Choosing N-representability conditions beyond P, Q and G: 10 electrons in 7 orbitals of CuSH with its Cu–S bond stretched to 4.70 Å

CuSH, with its Cu–S bond stretched from 2.14 to 4.70 Å. It lies in the xy plane. Bond lengths in Å: S–H 1.34. We keep 10 electrons in 7 atom-centred combinations of RHF/def2-SVP orbitals, and freeze the other 36. They are 1 = sp(S→H), 2 = s(H), 3 = s(S), 4 = dxy(Cu), 5 = s(Cu), 6 = p(S→Cu), 7 = pz(S).

H = Σ h_pq E_pq + ½ Σ (pq|rs)(E_pq E_rs − δ_qr E_ps), where E_pq = a_p†a_q + b_p†b_q, and a and b annihilate up and down electrons. Our bounds are for this finite model, defined by these rounded integrals, with h_pq = h_qp, (pq|rs) = (qp|rs) = (rs|pq) and all others zero. Repulsion integrals under 2 were replaced by their mean field. All energies are in millihartree.
h11 = −3465, h22 = −2817, h33 = −3597, h44 = −2606, h55 = −1734, h66 = −3168, h77 = −3183, h12 = −354, h13 = −264, h15 = 2, h16 = −23, h23 = −104, h25 = −3, h26 = −8, h36 = −58, h56 = 37
(11|11) = 594, (11|22) = 429, (11|33) = 456, (11|44) = 111, (11|55) = 112, (11|66) = 447, (11|77) = 455, (22|22) = 781, (22|33) = 285, (22|44) = 103, (22|55) = 104, (22|66) = 313, (22|77) = 319, (33|33) = 545, (33|44) = 113, (33|55) = 113, (33|66) = 448, (33|77) = 456, (44|44) = 1021, (44|55) = 364, (44|66) = 120, (44|77) = 111, (55|55) = 277, (55|66) = 120, (55|77) = 112, (66|66) = 453, (66|77) = 407, (77|77) = 465
(12|12) = 17, (13|13) = 58, (16|16) = 41, (17|17) = 43, (23|23) = 9, (26|26) = 4, (27|27) = 4, (36|36) = 88, (37|37) = 90, (45|45) = 6, (67|67) = 26
(11|12) = 24, (11|13) = 63, (11|16) = 4, (11|23) = −2, (11|56) = −5, (22|12) = 30, (22|13) = 57, (22|16) = 3, (22|23) = −45, (22|25) = −3, (22|26) = −5, (22|36) = −3, (33|12) = −18, (33|13) = −27, (33|16) = −5, (33|23) = 23, (33|36) = −7, (33|56) = −6, (44|16) = 3, (44|26) = 2, (44|35) = −3, (44|36) = 13, (44|56) = −11, (55|16) = 3, (55|26) = 2, (55|35) = −2, (55|36) = 13, (55|56) = −4, (66|13) = 24, (66|16) = 6, (66|23) = 5, (66|36) = 11, (66|56) = −4, (77|13) = 26, (77|16) = 2, (77|23) = 5, (77|36) = 2, (77|56) = −4
(12|13) = 16, (12|23) = −4, (13|23) = −17, (13|36) = −5, (16|26) = 2, (16|36) = 28, (17|27) = 2, (17|37) = 30, (17|67) = 2, (26|36) = 3, (27|37) = 3, (35|36) = −3, (36|56) = 2, (37|67) = 4

How cheaply can we bound the energy E of the lowest singlet to within 0.15? The variational 2-RDM (two-electron reduced density matrix) lower bound, or bootstrap, is a semidefinite program. Its unknowns are the one- and two-body moments (expectation values), and it minimizes ⟨H⟩ under conditions that the true state meets. The moments that it finds, the minimizer, need not be those of any state. They can be taken real, and averaged over spin rotations and the changes of orbitals' signs that leave H unchanged. We start with the sum rules ⟨N⟩ = 10, ⟨E_pq N⟩ = 10⟨E_pq⟩ and ⟨S²⟩ = 0, and with ⟨O†O⟩ ≥ 0 for every O that removes two electrons (the P condition), adds two (Q) or moves one (G). At each step we try further conditions, going on to larger ones, up to a limit, if none gains much. We shortlist them by their results, and from that list keep the cheapest that meets the target, or else the cheapest that gains at least half as much as the best.

For orbital 1, say, α1 = a1†a1, β1 = b1†b1, α1′ = 1 − α1, n1 = E11, m1 = 2 − n1, q1 = n1 − 1, S1 is its spin, and z1 and s1 project on zero and single occupation. A configuration lists the number of electrons in each orbital. The upper bound comes from a trial state, here the lowest singlet eigenvector, at −18106.318. Its main configurations, with their weights rounded down, are 1122112 57.2%, 2022112 23.7%, 0222112 15.6%, 1122022 1.6%, 2022022 0.58%, 0222022 0.51%. Numbers are computed in floating point unless they are called proved. Proved bounds are rounded outwards. Unproved energies and gains can be off by 1 in their last digit, as we round them so that they add up. Working uses the printed numbers, an expectation value given without working uses the unrounded moments, and a 0 may be a small number rounded.

Step 1. P, Q and G give −18107.831, which leaves a gap of 1.513. We show a few of the moments, rounded, in units of 10⁻⁴. We mostly pick ones that differ a lot from the trial state's, or that a test below depends on.
moment | meaning | trial state | minimizer
z7 | pz(S) empty | 2 | 10
S1·S2 | spin correlation of sp(S→H) and s(H) | −4422 | −4439
S1·S5 | spin correlation of sp(S→H) and s(Cu) | −225 | −392
S1·S6 | spin correlation of sp(S→H) and p(S→Cu) | 212 | 376
S5·S7 | spin correlation of s(Cu) and pz(S) | 0 | −51
E65 | an electron from s(Cu) to p(S→Cu) | 2853 | 3013
E17² | a pair from pz(S) to sp(S→H) | −125 | −254
Against the trial state, the minimizer changes the terms of H that move no electrons by −1.14. Among the others, it saves most on moving a pair from pz(S) to sp(S→H) (−0.56), then an electron from s(Cu) to p(S→Cu) (−0.35), then a pair from s(S) to sp(S→H) (−0.27).

Erdahl's T1 condition is ⟨O†O + OO†⟩ ≥ 0 for any sum O of products of three annihilators. The three-body terms cancel. T2 is like T1, but for products of a creator followed by two annihilators. The negative eigenvalues of the whole T1 matrix, over spin orbitals, add up to −255 in those units, with most weight on products of the orbitals 126 (17%), 125 (14%), 122 (9%) and 112 (9%). Those of T2 add up to −1876, led by 5†12 (4%), 2†12 (4%), 1†12 (4%) and 6†12 (4%).

To find the numbered tests, we scan thousands of simple inequalities at the minimizer, and pick a few that it breaks, favouring short ones with a large estimated gain.

(1) This tests the amplitude for moving an electron from s(Cu) to p(S→Cu) with the T1 operators u = a1a2b6, v = a1a2b5 and w = b1a2a6, writing (u,v) for ⟨u†v + vu†⟩.
(u,u) = ⟨α1α2β6 + α1′α2′β6′⟩ = ⟨1 − α1 − α2 − β6 + α1α2 + α1β6 + α2β6⟩ = 10000 − 5408 − 4606 − 5195 + 17 + 2669 + 2539 = 16
(v,v) = ⟨α1α2β5 + α1′α2′β5′⟩ = ⟨1 − α1 − α2 − β5 + α1α2 + α1β5 + α2β5⟩ = 10000 − 5408 − 4606 − 4857 + 17 + 2773 + 2099 = 18
(w,w) = ⟨β1α2α6 + β1′α2′α6′⟩ = ⟨1 − β1 − α2 − α6 + β1α2 + β1α6 + α2α6⟩ = 10000 − 5408 − 4606 − 5195 + 2976 + 2669 + 2282 = 2718
(u,v) = ⟨−b6†b5 + b6†b5α1 + b6†b5α2⟩ = −1506 + 824 + 688 = 6
(u,w) = ⟨−a1†b6†b1a6⟩ = 250
(v,w) = ⟨−a6†b1†b5a1⟩ = −26
For O = 12u − 4v − w, (O,O) = 144(16) + 16(18) + 2718 − 96(6) − 24(250) + 8(−26) = −1474, which is impossible. The trial state gives 1870.

(2) The spin of s(Cu) can couple to pz(S) only while that holds one electron, and S5·S7 is −¾ in a singlet and ¼ in a triplet. So S5·S7 ≥ −¾ s7.
⟨¾ s7 + S5·S7⟩ = ¾(51) + (−51) = −12.75, which is impossible. The trial state gives 0.

(3) This tests the amplitude for moving an electron from sp(S→H) to s(H) with the T2 operators u = b1†a1a2, v = b2†a1a2 and w = b6†a2a6.
(u,u) = ⟨α1β1′α2 + α1′β1α2′⟩ = ⟨β1 − α1β1 + α1α2 − β1α2⟩ = 5408 − 2441 + 17 − 2976 = 8
(v,v) = ⟨α1α2β2′ + α1′α2′β2⟩ = ⟨β2 + α1α2 − α1β2 − α2β2⟩ = 4606 + 17 − 2976 − 1639 = 8
(w,w) = ⟨α2α6β6′ + α2′α6′β6⟩ = ⟨β6 + α2α6 − α2β6 − α6β6⟩ = 5195 + 2282 − 2539 − 411 = 4527
(u,v) = ⟨b2†b1 − b2†b1α1 − b2†b1α2⟩ = 4862 − 2672 − 2184 = 6
(u,w) = ⟨a1†b6†b1a6⟩ = −250
(v,w) = ⟨a6†b2†b6a1⟩ = 22
For O = 20u − 9v + w, (O,O) = 400(8) + 81(8) + 4527 − 360(6) + 40(−250) − 18(22) = −4181, which is impossible. The trial state gives 3388.

T2′ extends T2 by letting each of its two squares add its own single annihilators, on any of the same orbitals, to O. Braces limit O to some orbitals. Three sets in braces give the orbitals for each of O's three factors. Doublet or quartet limits O to that spin. We can ask that a few orbitals have a positive reduced density matrix, with only the electron numbers and spins that the other orbitals can complete. Its higher moments are new unknowns, shared with any other condition on those orbitals.
A condition's cost is its number of Lagrange multipliers: one for an equation or inequality, and r(r + 1)/2 for each spin block with r rows, which makes 3724 for P, Q and G. Its least eigenvalue is that of its matrix at the current minimizer, in the moments' units, with a row for each distinct product of operators. Its gain is the rise in the bound when we add it and solve again. A density matrix has a row for each allowed state. Higher moments are chosen to make the least eigenvalue as large as possible, even where kept conditions share them.
To search for good orbitals for a type of condition, we estimate the gains of many choices, solve with up to three of the most promising, and list the best. Other candidates may just take the orbitals of a numbered test. In all we solve with 13 conditions, and list 8.
condition | cost | least eigenvalue | gain
(1) with any coefficients | 6 | −9.4 | 0.036
T1 on {1}{2}{5,6} | 13 | −19 | 0.072
density matrix of {5,7} | 15 | −2.0 | 0.057
T1 on {1,2}{1,2}{5,6} | 39 | −34 | 0.196
quartet T2 on {1,2,5} | 45 | −12 | 0.425
T2′ on {5,7} | 81 | −8.1 | 0.057
T2 on {1,2,6}†{2}{1,6} | 99 | −20 | 0.286
T2 on {1,2}†{1,2}{5,6} | 172 | −62 | 0.599
We keep quartet T2 on {1,2,5}, and the gap falls to 1.088.

Step 2.
moment | meaning | trial state | minimizer
s6 | p(S→Cu) singly occupied | 9694 | 9610
S1·S6 | spin correlation of sp(S→H) and p(S→Cu) | 212 | 287
S2·S5 | spin correlation of s(H) and s(Cu) | 211 | 288
S5·S7 | spin correlation of s(Cu) and pz(S) | 0 | −26
E23 | an electron from s(S) to s(H) | 6 | 33

The negative eigenvalues of T1 add up to −157, led by 126 (14%), 155 (14%), 125 (12%) and 122 (8%). Those of T2 add up to −1314, led by 5†26 (4%), 6†56 (3%), 6†15 (3%) and 5†12 (3%).

(4) This tests the spins and occupations of sp(S→H), s(Cu) and p(S→Cu) with the T2 operators u = b7†a5a7, v = b6†a5a6 and w = b1†a1a5.
(u,u) = ⟨α5α7β7′ + α5′α7′β7⟩ = ⟨α7′ − α5α7′ + α5β7′ − α7′β7′⟩ = 18 − 18 + 1 − 6 = −5, which is already impossible
(v,v) = ⟨α5α6β6′ + α5′α6′β6⟩ = ⟨β6 + α5α6 − α5β6 − α6β6⟩ = 5175 + 37 − 4833 − 369 = 10
(w,w) = ⟨α1β1′α5 + α1′β1α5′⟩ = ⟨β1 − α1β1 + α1α5 − β1α5⟩ = 5417 − 2454 + 2544 − 2745 = 2762
(u,v) = ⟨−a6†b7†b6a7⟩ = 0
(u,w) = ⟨a1†b7†b1a7⟩ = −3
(v,w) = ⟨a1†b6†b1a6⟩ = −192
For O = 19u + 13v + w, (O,O) = 361(−5) + 169(10) + 2762 + 494(0) + 38(−3) + 26(−192) = −2459, which is impossible. The trial state gives 880.

(5) W = 3 S5·S7 − S1·S7 vanishes unless pz(S) has an unpaired electron. If only orbital 5 has one too, W ≥ −9/4, and if only 1 has, W ≥ −¼. If both have, W is ½ in the quartet and −½ ± ½√13 in the doublets. So, rounding down, W ≥ −(19/8) s7.
⟨(19/8) s7 + 3 S5·S7 − S1·S7⟩ = (19/8)(24) + 3(−26) − 4 = −25, which is impossible. The trial state gives 0.

(6) X = α5 + β7′ − α4′ − α7′ takes integer values, so X(X − 1) ≥ 0.
⟨½X(X − 1)⟩ = ⟨α4′ + α7′ − α4′α5 + α4′α7′ − α4′β7′ − α5α7′ + α5β7′ − α7′β7′⟩ = 6 + 18 − 6 + 0 − 0 − 18 + 1 − 6 = −5, which is impossible. The trial state gives 0.

We solve with 13 conditions, and list 8.
condition | cost | least eigenvalue | gain
(6) alone | 1 | – | 0.017
(5) alone | 1 | – | 0.016
(4) with any coefficients | 6 | −5.4 | 0.063
quartet T2 on {3,5,7} | 45 | −5.3 | 0.018
density matrix of {1,5,7} | 91 | −0.65 | 0.018
(6) for every choice of orbitals | 105 | – | 0.017
T1 on {5}{1,2,4}{3,5,6} | 141 | −12 | 0.056
T2 on {1,2}†{1,2}{5,6} | 172 | −24 | 0.186
We keep T2 on {1,2}†{1,2}{5,6}, and the gap falls to 0.902.

Step 3.
moment | meaning | trial state | minimizer
s6 | p(S→Cu) singly occupied | 9694 | 9612
z7 | pz(S) empty | 2 | 6
m4q5 | holes in dxy(Cu) times excess electrons in s(Cu) | 0 | 15
S5·S7 | spin correlation of s(Cu) and pz(S) | 0 | −30
E17² | a pair from pz(S) to sp(S→H) | −125 | −190

The negative eigenvalues of T1 add up to −113, led by 155 (19%), 455 (13%), 126 (10%) and 255 (8%). Those of T2 add up to −1122, led by 5†26 (4%), 6†55 (3%), 2†55 (3%) and 5†56 (3%).

(7) X = α5 + β7′ − β4′ − α7′ takes integer values, so X(X − 1) ≥ 0.
⟨½X(X − 1)⟩ = ⟨β4′ + α7′ − β4′α5 + β4′α7′ − β4′β7′ − α5α7′ + α5β7′ − α7′β7′⟩ = 8 + 20 − 8 + 1 − 0 − 20 + 0 − 6 = −5, which is impossible. The trial state gives 0.

(8) This tests the spins and occupations of dxy(Cu), s(Cu) and pz(S) with the T2 operators u = b7†a5a7 and v = b4†a4a5.
(u,u) = ⟨α5α7β7′ + α5′α7′β7⟩ = ⟨α7′ − α5α7′ + α5β7′ − α7′β7′⟩ = 20 − 20 + 0 − 6 = −6, which is already impossible
(v,v) = ⟨α4β4′α5 + α4′β4α5′⟩ = ⟨α4′ − α4′β4′ − α4′α5 + β4′α5⟩ = 8 − 0 − 8 + 8 = 8
(u,v) = ⟨a4†b7†b4a7⟩ = 1
For O = 6u − v, (O,O) = 36(−6) + 8 − 12(1) = −220, which is impossible. The trial state gives 0.

We solve with 35 conditions, and list 12. From a long list like this one we also drop some at random, but never the best of all.
condition | cost | least eigenvalue | gain
(8) alone | 1 | – | 0.042
(7) alone | 1 | – | 0.016
(4) with any coefficients | 6 | −5.6 | 0.036
T1 on {4}{5}{3,5,6} | 18 | −7.3 | 0.063
T2 on {4,7}†{5}{4,7} | 46 | −5.6 | 0.042
density matrix of {4,5,7} | 91 | −0.66 | 0.046
density matrix of {1,2,3} | 91 | −0.57 | 0.133
quartet T2 on {1,2,3,5} | 300 | −6.0 | 0.197
T2 on {1,3,6}†{1,2,3}{1,2,3} | 423 | −3.9 | 0.059
density matrix of {1,2,3,6} | 507 | −0.71 | 0.548
T1 on {1,2,3,6,7} | 875 | −6.6 | 0.291
T2′ on {1,2,3,5}†{1,2}{1,2,5} | 898 | −5.1 | 0.220
We keep the density matrix of {1,2,3,6}, and the gap falls to 0.354.

Step 4.
moment | meaning | trial state | minimizer
m7 | holes in pz(S) | 5 | 164
S5·S7 | spin correlation of s(Cu) and pz(S) | 0 | −120
E17² | a pair from pz(S) to sp(S→H) | −125 | −181
E21q5 | an electron from sp(S→H) to s(H), times excess electrons in s(Cu) | −248 | −301
E61E25 | electrons from sp(S→H) to p(S→Cu) and from s(Cu) to s(H) | −1409 | −1560
Against the trial state, the minimizer changes the terms of H that move no electrons by −0.19. Among the others, it saves most on moving a pair from pz(S) to sp(S→H) (−0.24), then an electron from s(S) to sp(S→H) (−0.07).

The negative eigenvalues of T1 add up to −126, led by 155 (23%), 255 (13%), 556 (10%) and 355 (8%). Those of T2 add up to −990, led by 5†26 (6%), 6†15 (5%), 5†16 (4%) and 6†55 (4%).

(9) This tests the amplitude for moving two electrons from sp(S→H) and s(Cu) to s(H) and p(S→Cu) with the T1 operators u = a1a5b5, v = a2a5b5, w = a2b5a6 and x = b2a5a6.
(u,u) = ⟨α1α5β5 + α1′α5′β5′⟩ = ⟨1 − α1 − α5 − β5 + α1α5 + α1β5 + α5β5⟩ = 158
(v,v) = ⟨α2α5β5 + α2′α5′β5′⟩ = ⟨1 − α2 − α5 − β5 + α2α5 + α2β5 + α5β5⟩ = 156
(w,w) = ⟨α2β5α6 + α2′β5′α6′⟩ = ⟨1 − α2 − β5 − α6 + α2β5 + α2α6 + β5α6⟩ = 4646
(x,x) = ⟨β2α5α6 + β2′α5′α6′⟩ = ⟨1 − β2 − α5 − α6 + β2α5 + β2α6 + α5α6⟩ = 49
(u,v) = ⟨−a2†a1 + a2†a1α5 + a2†a1β5⟩ = −150
(u,w) = ⟨−a2†a6†a5a1⟩ = −798
(u,x) = ⟨−a6†b2†b5a1⟩ = −18
(v,w) = ⟨a6†a5 − a6†a5α2 − a6†a5β5⟩ = 488
(v,x) = ⟨−a6†b2†b5a2⟩ = 16
(w,x) = ⟨−a2†b5†b2a5⟩ = 150
For O = 8u + 4v + w − x, (O,O) = 64(158) + 16(156) + 4646 + 49 + 64(−150) + 16(−798) − 16(−18) + 8(488) − 8(16) − 2(150) = −1301, which is impossible. The trial state gives 555.

(10) This tests the spins and occupations of dxy(Cu), s(Cu) and pz(S) with the T2 operators u = b7†a5a7 and v = b4†a4a5.
(u,u) = ⟨α5α7β7′ + α5′α7′β7⟩ = ⟨α7′ − α5α7′ + α5β7′ − α7′β7′⟩ = 82 − 81 + 1 − 5 = −3, which is already impossible
(v,v) = ⟨α4β4′α5 + α4′β4α5′⟩ = ⟨α4′ − α4′β4′ − α4′α5 + β4′α5⟩ = 5 − 0 − 5 + 5 = 5
(u,v) = ⟨a4†b7†b4a7⟩ = 2
For O = 3u − v, (O,O) = 9(−3) + 5 − 6(2) = −34, which is impossible. The trial state gives 0.

We solve with 15 conditions, and list 8.
condition | cost | least eigenvalue | gain
density matrix of {1,2,7} | 91 | −1.1 | 0.065
T1 on {1,2,5,6} | 220 | −19 | 0.056
T2 on {2,5}†{1,2}{2,5,6} | 308 | −15 | 0.041
T2 on {4,5,7} | 423 | −3.9 | 0.033
density matrix of {1,2,5,6} | 507 | −2.3 | 0.184
T2′ on {4,5,7} | 606 | −3.9 | 0.033
T1 on {1,2,3,5,6} | 875 | −24 | 0.096
T1 on {1,2,3,6,7} | 875 | −2.0 | 0.064
We keep the density matrix of {1,2,5,6}, and the gap falls to 0.170.

Step 5. The unit is now 10⁻⁵.
moment | meaning | trial state | minimizer
m7 | holes in pz(S) | 49 | 465
z7 | pz(S) empty | 24 | 33
S5·S7 | spin correlation of s(Cu) and pz(S) | 0 | −317
E53 | an electron from s(S) to s(Cu) | 370 | 735
E17² | a pair from pz(S) to sp(S→H) | −1251 | −1445

The negative eigenvalues of T1 add up to −153, led by 355 (32%), 556 (21%), 455 (13%) and 122 (7%). Those of T2 add up to −1675, led by 7†35 (4%), 3†35 (4%), 3†36 (4%) and 7†57 (3%).

(11) This tests the spins and occupations of dxy(Cu), s(Cu) and pz(S) with the T2 operators u = b7†a5a7, v = b4†a4a5 and w = b7†a6a7.
(u,u) = ⟨α5α7β7′ + α5′α7′β7⟩ = ⟨α7′ − α5α7′ + α5β7′ − α7′β7′⟩ = 233 − 215 + 4 − 33 = −11, which is already impossible
(v,v) = ⟨α4β4′α5 + α4′β4α5′⟩ = ⟨α4′ − α4′β4′ − α4′α5 + β4′α5⟩ = 10 − 0 − 10 + 10 = 10
(w,w) = ⟨α6α7β7′ + α6′α7′β7⟩ = ⟨α7′ − α6α7′ + α6β7′ − α7′β7′⟩ = 233 − 230 + 230 − 33 = 200
(u,v) = ⟨a4†b7†b4a7⟩ = 3
(u,w) = ⟨−a6†a5α7′ + a6†a5β7′⟩ = −5 + 15 = 10
(v,w) = 0
For O = 11u − 3v − w, (O,O) = 121(−11) + 9(10) + 200 − 66(3) − 22(10) + 6(0) = −1459, which is impossible. The trial state gives 0.

We solve with 12 conditions, and list 7.
condition | cost | least eigenvalue | gain
T2 on {7}†{5}{7} | 4 | −12 | 0.013
density matrix of {4,5,7} | 91 | −1.5 | 0.030
T2 on {4,7}†{4,7}{5,6} | 172 | −13 | 0.030
T1 on {5}{1,3,5,6}{2,3,5,6} | 192 | −24 | 0.008
density matrix of {4,5,6,7} | 507 | −0.87 | 0.034
T2′ on {4,5,7} | 606 | −13 | 0.026
T1 on {1,2,3,5,6} | 875 | −26 | 0.011
We keep the density matrix of {4,5,7}, and the gap falls to 0.140.

These five additions cost 1322, and meet the target. Leaving out each addition in turn would lose 0.000, 0.000, 0.430, 0.177 and 0.030. So T2 on {1,2}†{1,2}{5,6}, the costliest that the target can spare, could now be dropped, which would save 172 and leave a gap of 0.140. For comparison, P, Q and G would leave 0.670 with all of T1 at a cost of 6958, or 0.012 with all of T2′ at a cost of 74781.

For the conditions that we kept, the Lagrange multipliers write H as a constant plus terms with nonnegative expectation values (a sum-of-squares certificate, too long to print). Rounding them and the trial state, checking in exact arithmetic and rounding the result outwards proves −18106.459 ≤ E ≤ −18106.318.
Evaluating the certificate in the trial state shows where the remaining gap is, rounded so as to add up: 0.037 in P, 0.058 in Q, 0.016 in G, 0.012 in the density matrix of {1,2,3,6} and 0.017 in the density matrix of {1,2,5,6}. The other conditions have under 0.001 each.